Using the spin of an open shell in a 2-RDM bound: 6 electrons in 6 orbitals of the triplet [C]=CC#N with its C1–C2 bond stretched to 2.65 Å

The triplet C₃HN (SMILES [C]=CC#N, with its heavy atoms numbered from the left), with its C1–C2 bond stretched from 1.30 to 2.65 Å. It lies in the xy plane. We keep 6 electrons in 6 atom-centred combinations of ROHF/6-31G* orbitals of the triplet, and freeze the other 20. They are 1 = s(C1), 2 = p(C1→C2), 3 = sp(C2→C1), 4 = p(C1), 5 = pz(C2), 6 = pz(C1).

H = Σ h_pq E_pq + ½ Σ (pq|rs)(E_pq E_rs − δ_qr E_ps), where E_pq = a_p†a_q + b_p†b_q, and a and b annihilate up and down electrons. Our bounds are for this finite model, defined by these rounded integrals, with h_pq = h_qp, (pq|rs) = (qp|rs) = (rs|pq) and all others zero. All energies are in millihartree.
h11 = −2691, h22 = −2386, h33 = −2046, h44 = −2371, h55 = −1658, h66 = −2362, h12 = −124, h13 = −26, h14 = 1, h23 = −53, h56 = 1
(11|11) = 597, (11|22) = 548, (11|33) = 228, (11|44) = 581, (11|55) = 178, (11|66) = 577, (22|22) = 569, (22|33) = 273, (22|44) = 529, (22|55) = 210, (22|66) = 525, (33|33) = 647, (33|44) = 232, (33|55) = 483, (33|66) = 232, (44|44) = 616, (44|55) = 181, (44|66) = 549, (55|55) = 501, (55|66) = 182, (66|66) = 608
(12|12) = 107, (13|13) = 1, (14|14) = 120, (16|16) = 119, (23|23) = 6, (24|24) = 31, (25|25) = 2, (26|26) = 31, (34|34) = 1, (35|35) = 50, (36|36) = 1, (46|46) = 31
(11|12) = −21, (11|13) = 1, (11|23) = −16, (11|56) = −5, (22|12) = 29, (22|23) = −12, (22|56) = −3, (33|12) = 44, (33|13) = −7, (33|23) = −2, (33|56) = −1, (44|12) = 7, (44|13) = −1, (44|14) = −1, (44|23) = −14, (44|56) = −5, (55|12) = 27, (55|13) = −7, (55|23) = −6, (55|56) = −3, (66|12) = 7, (66|13) = −1, (66|23) = −14, (66|56) = −5
(12|13) = −6, (12|23) = 6, (12|56) = 2, (13|23) = 1, (14|24) = 11, (14|34) = −2, (15|16) = −2, (15|35) = −1, (16|25) = 3, (16|26) = 11, (16|35) = 5, (16|36) = −2, (23|56) = 1, (24|34) = −2, (25|26) = 1, (25|35) = 4, (26|35) = 3, (26|36) = −2, (35|36) = 1

How cheaply can we narrow the window on the energy E of the lowest triplet, and how much comes from its spin alone? The variational 2-RDM (two-electron reduced density matrix) lower bound, or bootstrap, is a semidefinite program. Its unknowns are the one- and two-body moments (expectation values), and it minimizes ⟨H⟩ under conditions that the true state meets. The moments that it finds, the minimizer, need not be those of any state. They can be taken real, and averaged over spin rotations and the changes of orbitals' signs that leave H unchanged. For an open shell, averaging over rotations makes the program smaller but the bound weaker. We start with the sum rules ⟨N⟩ = 6, ⟨E_pq N⟩ = 6⟨E_pq⟩ and ⟨S²⟩ = 2, and with ⟨O†O⟩ ≥ 0 for every O that removes two electrons (the P condition), adds two (Q) or moves one (G). Our plan from the start is to take the state with Sz = S in place of the average over rotations. In the first step we compare that with some cheap conditions, and then we set a target for the gap. At each later step we try further conditions, going on to larger ones, up to a limit, if none gains much. We shortlist them by their results, and from that list keep the cheapest that meets the target, or else the cheapest that gains at least three quarters as much as the best.

For orbital 1, say, α1 = a1†a1, β1 = b1†b1, α1′ = 1 − α1, n1 = E11, q1 = n1 − 1, S1 is its spin, and z1 and s1 project on zero and single occupation. A configuration lists the number of electrons in each orbital. The upper bound comes from a truncated configuration-interaction (CI) trial state, here CI in the configurations 211110, 202110, 220110, 011112, 202101, 002112, 211101, 121110, 022110, 112110, 020112 and 022101, at −8684.77. Its main configurations, with their weights rounded down, are 211110 72.6%, 202110 19.1%, 220110 3.6%, 011112 1.7%, 202101 1.1%, 002112 0.45%. We build several such states with the help of full CI, which is affordable here, and pick one with a small error. Full CI also guides the search, by showing how much is left to gain. Numbers are computed in floating point unless they are called proved. Proved bounds are rounded outwards. Unproved energies and gains can be off by 1 in their last digit, as we round them so that they add up. Working uses the printed numbers, an expectation value given without working uses the unrounded moments, and a 0 may be a small number rounded.

Step 1. P, Q and G give −8719.32, which leaves a gap of 34.55. We show a few of the moments, rounded, in units of 10⁻³. We mostly pick ones that differ a lot from the trial state's, or that a test below depends on.
moment | meaning | trial state | minimizer
n6 | electrons in pz(C1) | 62 | 610
s4 | p(C1) singly occupied | 1000 | 639
z1 | s(C1) empty | 26 | 80
S1·S4 | spin correlation of s(C1) and p(C1) | 1 | 36
S4·S6 | spin correlation of p(C1) and pz(C1) | 4 | 64
E21² | a pair from s(C1) to p(C1→C2) | −47 | −178
E41² | a pair from s(C1) to p(C1) | 0 | −196
Against the trial state, the minimizer changes the terms of H that move no electrons by −4.4. Among the others, it saves most on moving a pair from s(C1) to p(C1) (−23.5), then a pair from s(C1) to p(C1→C2) (−14.0).

In this step we search separately for inequalities that involve the total spin, and reserve up to two numbered tests for them, even if other kinds of test promise more. To find the other numbered tests, we scan thousands of simple inequalities at the minimizer, and pick a few that it breaks, favouring short ones with a large estimated gain.

(1) While p(C1) holds one electron, the other orbitals have spin ½ or 3/2, to make 1 in all. Then S4·S = ½(S² + S4² − (S − S4)²) is 1 or −½. So S4·S ≤ s4.
⟨S4·S⟩ = ⟨¾ s4 + S1·S4 + S2·S4 + S3·S4 + S4·S5 + S4·S6⟩ = ¾(639) + 36 + 98 + (−52) + 141 + 64 ≈ 766
⟨s4 − S4·S⟩ = 639 − 766 = −127, which is impossible. The trial state gives 52. Mixing in 127/179 ≈ 71% of the trial state would repair it, so alone it can close at most that much of the gap.

(2) The spin of p(C1) can couple to s(C1) only while that holds one electron, and S1·S4 is −¾ in a singlet and ¼ in a triplet. So S1·S4 ≤ ¼ s1.
⟨¼ s1 − S1·S4⟩ = ¼(27) − 36 = −29.25, which is impossible. The trial state gives 0.6.

(3) An odd number of electrons in p(C1) leaves a net spin. With Y = q4 and T = 2 S1 − S4, Y + 2Tz is odd, so its square is at least 1, and averaging over rotations gives 3Y² + 4T² ≥ 3.
⟨Y²⟩ = ⟨1 − s4⟩ = 1000 − 639 = 361
⟨T²⟩ = ⟨3 s1 + ¾ s4 − 4 S1·S4⟩ = 3(27) + ¾(639) − 4(36) ≈ 416
⟨3Y² + 4T² − 3⟩ = 3(361) + 4(416) − 3000 = −253, which is impossible. The trial state gives 50.

Erdahl's T1 condition is ⟨O†O + OO†⟩ ≥ 0 for any sum O of products of three annihilators. The three-body terms cancel. T2 is like T1, but for products of a creator followed by two annihilators. Three sets in braces give the orbitals for each of O's three factors. Doublet or quartet limits O to that spin. Three-positivity is ⟨O†O⟩ ≥ 0 for every O with terms of degree one and three, with the three-body moments as new unknowns.
A condition's cost is its number of Lagrange multipliers: one for an equation or inequality, and r(r + 1)/2 for each spin block with r rows, which makes 2034 for P, Q and G. Its least eigenvalue is that of its matrix at the current minimizer, in the moments' units, with a row for each distinct product of operators. Its gain is the rise in the bound when we add it and solve again. Higher moments are chosen to make the least eigenvalue as large as possible, even where kept conditions share them.
Instead of averaging over rotations, we can take the member |ψ⟩ of the multiplet with Sz = S. Its up and down moments are then separate unknowns, the sum rules say that N↑ − 4, N↓ − 2 and S₊ = Σ a_p†b_p annihilate it, and each block has one change in Sz instead of one spin.
To search for good orbitals for a type of condition, we estimate the gains of many choices, solve with up to three of the most promising, and list the best. Other candidates may just take the orbitals of a numbered test. In all we solve with 16 conditions, and list 10.
condition | cost | least eigenvalue | gain
(2) alone | 1 | – | 4.29
(1) alone | 1 | – | 0.45
(1) for every choice of orbitals | 6 | – | 0.93
(2) for every choice of orbitals | 30 | – | 8.66
(3) for every choice of orbitals | 30 | – | 1.28
quartet T1 | 210 | −9.4 | 0.17
T1 on {2,3}{1,2,3,5}{1,3,5,6} | 510 | −52 | 9.34
doublet T2 on {1,2,3}†{1,5}{4,5,6} | 561 | −50 | 10.89
three-positivity on {1,2,4} | 1094 | −23 | 7.93
P, Q and G for Sz = S | 5772 | – | 19.69
Taking Sz = S gains most in this table, but we put a low cap on the others' cost. Adding all of T1 instead would gain 15.68 at a cost of 2695. As planned, we take Sz = S from now on, and the gap falls to 14.86. We set a target of 1.5.

Step 2.
moment | meaning | trial state | minimizer
n6 | electrons in pz(C1) | 62 | 524
z1 | s(C1) empty | 26 | 50
α4 − β4 | spin density of p(C1) | 948 | 588
α6 − β6 | spin density of pz(C1) | 15 | 451
S1·S2 | spin correlation of s(C1) and p(C1→C2) | 0 | 18

The negative eigenvalues of the whole T1 matrix, over spin orbitals, add up to −586 in those units, with most weight on products of the orbitals 126 (8%), 124 (7%), 146 (6%) and 123 (5%).

(4) X = β1′ + α5 − α1′ takes integer values, so X(X − 1) ≥ 0.
⟨½X(X − 1)⟩ = ⟨α1′ − α1′β1′ − α1′α5 + β1′α5⟩ = 55 − 50 − 49 + 27 = −17, which is impossible. The trial state gives 1.8.

(5) W = S1·S5 − S1·S2 vanishes unless s(C1) has an unpaired electron. If only orbital 5 has one too, W ≥ −¾, and if only 2 has, W ≥ −¼. If both have, W is 0 in the quartet and ±½√3 in the doublets. So, rounding down, W ≥ −⅞ s1.
⟨⅞ s1 + S1·S5 − S1·S2⟩ = ⅞(28) + (−32) − 18 = −25.5, which is impossible. The trial state gives 3.

(6) The spin of p(C1→C2) can couple to s(C1) only while that holds one electron. So S1·S2 ≤ ¼ s1.
⟨¼ s1 − S1·S2⟩ = ¼(28) − 18 = −11, which is impossible. The trial state gives 1.4.

Braces limit O to some orbitals. We can ask that a few orbitals have a positive reduced density matrix, with only the electron numbers and spins that the other orbitals can complete. Its higher moments are new unknowns, shared with any other condition on those orbitals. Spin-resolved P, Q and G count only the part of O|ψ⟩ whose spin equals its Sz = M ≥ 0. With O′ = [S₊, O] and O″ = [S₊, O′], its squared norm is ⟨O†O⟩ − ⟨O′†O′⟩/(2M + 2) + ⟨O″†O″⟩/(2(2M + 2)(2M + 3)).
We solve with 19 conditions, and list 12. From a long list like this one we also drop some at random, but never the best of all.
condition | cost | least eigenvalue | gain
(6) alone | 1 | – | 0.80
(5) alone | 1 | – | 1.23
(4) alone | 1 | – | 0.43
(6) for every choice of orbitals | 30 | – | 2.19
density matrix of {1,2,3} | 205 | – | 4.81
density matrix of {1,2,5} | 205 | – | 2.71
density matrices of all pairs | 390 | – | 4.42
density matrices of {1,2,3}, {1,2,4} and {1,4,6} | 615 | – | 9.10
T1 on {1,2,4,6} | 620 | −19 | 3.84
spin-resolved P | 906 | −30 | 0.36
spin-resolved Q | 906 | −39 | 1.08
spin-resolved G | 3960 | −40 | 1.78
We keep the density matrices of {1,2,3}, {1,2,4} and {1,4,6}, and the gap falls to 5.76.

Step 3. The unit is now 10⁻⁴.
moment | meaning | trial state | minimizer
q4 | excess electrons in p(C1) | 0 | −1864
s4 | p(C1) singly occupied | 10000 | 7998
α4 − β4 | spin density of p(C1) | 9481 | 7592
α6 − β6 | spin density of pz(C1) | 153 | 2508
E41² | a pair from s(C1) to p(C1) | 0 | −671

The negative eigenvalues of T1 add up to −3184, led by 126 (10%), 255 (6%), 235 (6%) and 556 (5%). Those of T2 add up to −11124, led by 5†16 (3%), 5†12 (3%), 1†15 (3%) and 5†13 (3%).

(7) X = β1′ + α5 − β4 − β6 takes integer values, so X(X − 1) ≥ 0.
⟨½X(X − 1)⟩ = ⟨β4 + β6 − β1′β4 + β1′α5 − β1′β6 − β4α5 + β4β6 − α5β6⟩ = 272 + 323 − 93 + 169 − 233 − 252 + 13 − 223 = −24, which is impossible. The trial state gives 42. So alone it can close at most 24/66 ≈ 36% of the gap.

T2′ extends T2 by letting each of its two squares add its own single annihilators, on any of the same orbitals, to O.
We solve with 14 conditions, and list 10.
condition | cost | least eigenvalue | gain
(7) alone | 1 | – | 0.03
T2 on {4,5} | 116 | −12 | 0.01
density matrix of {1,2,3} | 205 | – | 0.00
T1 on {1,2,3,5} | 620 | −132 | 1.69
T2 on {5,6}†{1,2,3}{1,2,3} | 642 | −204 | 0.55
density matrices of {1,2,5}, {1,3,5}, {1,3,6} and {2,3,5} | 820 | – | 2.40
spin-resolved Q | 906 | −73 | 0.08
spin-resolved P | 906 | −50 | 0.09
T2′ on {5,6}†{1,2,3}{1,2,3} | 1232 | −205 | 0.58
spin-resolved G | 3960 | −240 | 0.32
The last addition has cut the gain of the density matrix of {1,2,3} from 4.81 to 0.00. We keep the density matrices of {1,2,5}, {1,3,5}, {1,3,6} and {2,3,5}, and the gap falls to 3.36.

Step 4.
moment | meaning | trial state | minimizer
q4 | excess electrons in p(C1) | 0 | −2009
s4 | p(C1) singly occupied | 10000 | 7857
α4 − β4 | spin density of p(C1) | 9481 | 7422
α6 − β6 | spin density of pz(C1) | 153 | 2386
E41² | a pair from s(C1) to p(C1) | 0 | −697
Against the trial state, the minimizer changes the terms of H that move no electrons by +1.7. Among the others, it saves most on moving a pair from s(C1) to p(C1) (−8.4).

The negative eigenvalues of T1 add up to −1935, led by 126 (10%), 556 (7%), 166 (5%) and 235 (5%). Those of T2 add up to −5741, led by 2†23 (3%), 1†16 (3%), 6†23 (3%) and 5†16 (3%).

We solve with 13 conditions, and list 9.
condition | cost | least eigenvalue | gain
T2 on {1,2} | 116 | 33 | 0.00
T1 on {1,2,3,6} | 620 | −88 | 0.31
T1 on {1,2,3,5} | 620 | −8.4 | 0.02
density matrices of {2,3,4}, {2,3,6}, {3,5,6} and {4,5,6} | 820 | – | 0.96
spin-resolved P | 906 | −9.3 | 0.04
spin-resolved Q | 906 | −13 | 0.02
T2 on {1,2,3}†{5,6}{4,5,6} | 1212 | −63 | 0.10
T2′ on {5,6}†{1,2,3}{1,2,3} | 1232 | −110 | 0.12
spin-resolved G | 3960 | −61 | 0.22
We keep the density matrices of {2,3,4}, {2,3,6}, {3,5,6} and {4,5,6}, and the gap falls to 2.40.

Step 5.
moment | meaning | trial state | minimizer
q4 | excess electrons in p(C1) | 0 | −1758
s4 | p(C1) singly occupied | 10000 | 8133
α4 − β4 | spin density of p(C1) | 9481 | 7694
α6 − β6 | spin density of pz(C1) | 153 | 2060
E41² | a pair from s(C1) to p(C1) | 0 | −595

The negative eigenvalues of T1 add up to −961, led by 126 (10%), 235 (8%), 255 (6%) and 123 (6%). Those of T2 add up to −2927, led by 1†16 (5%), 1†15 (4%), 5†16 (3%) and 1†12 (3%).

We solve with 18 conditions, and list 12.
condition | cost | least eigenvalue | gain
density matrix of {1,2,6} | 205 | – | 0.07
T2 on {1,5}†{1}{3,5,6} | 384 | −22 | 0.00
density matrices of all pairs | 390 | – | 0.00
T1 on {1,2,3,6} | 620 | −28 | 0.06
T1 on {2,3,5,6} | 620 | −53 | 0.20
density matrices of {1,2,6}, {1,3,4}, {1,4,5} and {1,5,6} | 820 | – | 0.16
spin-resolved Q | 906 | −15 | 0.01
spin-resolved P | 906 | −2.8 | 0.01
T2′ on {2,3,5,6}†{3}{2,3,5} | 1404 | −12 | 0.04
T1 on {1,2,3,5,6} | 2660 | −80 | 0.74
T2 on {1,2,3,5,6}†{5}{1,2,3,5} | 2790 | −32 | 0.05
spin-resolved G | 3960 | −16 | 0.10
We keep T1 on {1,2,3,5,6}, and the gap falls to 1.66.

Step 6.
moment | meaning | trial state | minimizer
q4 | excess electrons in p(C1) | 0 | −2192
s4 | p(C1) singly occupied | 10000 | 7674
α4 − β4 | spin density of p(C1) | 9481 | 7259
α6 − β6 | spin density of pz(C1) | 153 | 2431
E41² | a pair from s(C1) to p(C1) | 0 | −747

The negative eigenvalues of T1 add up to −886, led by 245 (6%), 455 (6%), 556 (6%) and 345 (5%). Those of T2 add up to −2208, led by 5†16 (3%), 1†15 (3%), 5†56 (3%) and 1†14 (2%).

We solve with 12 conditions, and list 9.
condition | cost | least eigenvalue | gain
density matrix of {1,3,4} | 205 | – | 0.09
T1 on {2,3,5,6} | 620 | 0.24 | 0.00
density matrices of {1,2,6}, {1,3,4}, {1,4,5} and {1,5,6} | 820 | – | 0.14
spin-resolved P | 906 | −2.5 | 0.00
spin-resolved Q | 906 | −4.8 | 0.01
T2 on {1,3,4} | 1422 | −3.7 | 0.00
spin-resolved G | 3960 | −10 | 0.05
T2′ on {1,3,5}†{1,3}{1,2,3,4,5} | 6782 | −11 | 0.00
all of T1 | 8610 | −175 | 0.18
We keep all of T1, and the gap falls to 1.48.

That meets the target. All three spin-resolved conditions, in place of our additions, would leave 12.74. Leaving out each addition in turn would lose 1.41, 0.34, 0.23, 0.00 and 0.18. So T1 on {1,2,3,5,6}, the costliest that the target can spare, could now be dropped, which would save 2660 and leave a gap of 1.48. For comparison, P, Q and G for Sz = S would leave 4.27 with all of T1 at a cost of 8610, or 1.08 with all of T2′ at a cost of 109632.

For the conditions that we kept, the Lagrange multipliers write H as a constant plus terms with nonnegative expectation values (a sum-of-squares certificate, too long to print). Rounding them and the trial state, checking in exact arithmetic and rounding the result outwards proves −8686.25 ≤ E ≤ −8684.76.
Evaluating the certificate in the trial state shows where the remaining gap is, rounded so as to add up: 0.04 in P, 0.18 in Q, 0.56 in G, 0.14 in the density matrices of {1,2,3}, {1,2,4} and {1,4,6}, 0.09 in the density matrices of {1,2,5}, {1,3,5}, {1,3,6} and {2,3,5}, 0.10 in the density matrices of {2,3,4}, {2,3,6}, {3,5,6} and {4,5,6} and 0.37 in all of T1. The other condition has under 0.01. Full CI gives −8685.13, so 0.36 of the gap is the trial state's own error.